Temple and Schur bounds for Mn₄ as an open chain of 4

Sites 1, 4 are Mn⁴⁺ (s = 3/2); sites 2, 3 are Mn³⁺ (s = 2). H = Σ J Sᵢ·Sⱼ over 3 bonds (model values, cm⁻¹):
J = 80 on 3–4
J = 40 on 1–2
J = 8 on 2–3
Bound E(S), the lowest energy of total spin S, and find the ground state's spin.

Bounds are rounded outwards (lower ones down, upper ones up), and the terms of Schur's sum are rounded up. Errors and differences come from the printed numbers.

With S(…) summing spins, H is H₀ = 40 S₁·S₂ + 80 S₃·S₄ plus V = 8 S₂·S₃. If S(1,2) and S(3,4) have spins a and b, H₀ has Kambe's levels ε = 20 a(a+1) + 40 b(b+1) − 585. Also 8 S₂·S₃ ≥ −8×2×(2 + 1) = −48.

By Weyl, a sector's nth level is at least its nth ε − 48; ρ is this bound for n = 2. Its first Kambe state has ⟨H⟩ = η ≥ E, where each bond of V adds J × projection factors × the dot product of the groups it joins. V's squared elements w to other states follow from 6j symbols, and only nonzero ones are listed. Temple gives E ≥ η − Σw/(ρ − η) if η < ρ. The Schur complement gives E ≥ L if L < ρ and Σ w/(ε − 48 − L) ≤ η − L.

S = 0, 4 multiplets: (a, b) = (1/2, 1/2) at ε = −540, (3/2, 3/2) at −360, (5/2, 5/2) at −60, (7/2, 7/2) at 360.
  η = −540 + 8×2×2×(−3/4) = −564, and ρ = −408.
  To (3/2, 3/2) at −360: w = 8²×9/2 = 288
  Temple: E ≥ −564 − 288/156 ≥ −565.85.
  Schur: L = −565.83 works, as 288/157.83 ≤ 1.82475 ≤ 1.83.

S = 1, 10 multiplets: (a, b) = (1/2, 1/2) at ε = −540, (3/2, 1/2) at −480, (1/2, 3/2) at −420, (3/2, 3/2) at −360, …
  η = −540 + 8×2×2×(1/4) = −532, and ρ = −528.
  To (3/2, 1/2) at −480: w = 8²×4 = 256
  To (1/2, 3/2) at −420: w = 8²×4 = 256
  To (3/2, 3/2) at −360: w = 8²×5/2 = 160
  Temple: E ≥ −532 − 672/4 ≥ −700.00, worse than Weyl's −588.
  Schur: L = −548.69 works, as 256/20.69 + 256/80.69 + 160/140.69 ≤ 12.374 + 3.173 + 1.138 = 16.685 ≤ 16.69.

Diagonalization certifies −565.54877 ≤ E(0) ≤ −565.54876. Errors from that upper end, relative to η − E ≈ −564 + 565.54876 = 1.54876, with Schur and Ritz keeping the lowest Kambe states exactly:
  Weyl: ≥ −588 (1450%)
  Temple: ≥ −565.85 (19%)
  1 state: ≥ −565.83 (18%), ≤ −564 (100%)
  2 states: ≥ −565.54891 (<0.01%), ≤ −565.5455 (0.21%)
  3 states: ≥ −565.54877 (<0.01%), ≤ −565.54876 (<0.01%)
With the true second level, about −378.297, in place of ρ, Temple's formula would give −564 − 288/185.703 ≈ −565.5509, an error of 0.14%.

For other spins Weyl gives E(2) ≥ −528 from (3/2, 1/2), E(3) ≥ −428 from (5/2, 1/2), E(4) ≥ −308 from (5/2, 3/2), and no less for the rest. So S = 0 is lowest, by between −548.69 + 565.54876 = 16.85876 and −532 + 565.54877 = 33.54877 cm⁻¹.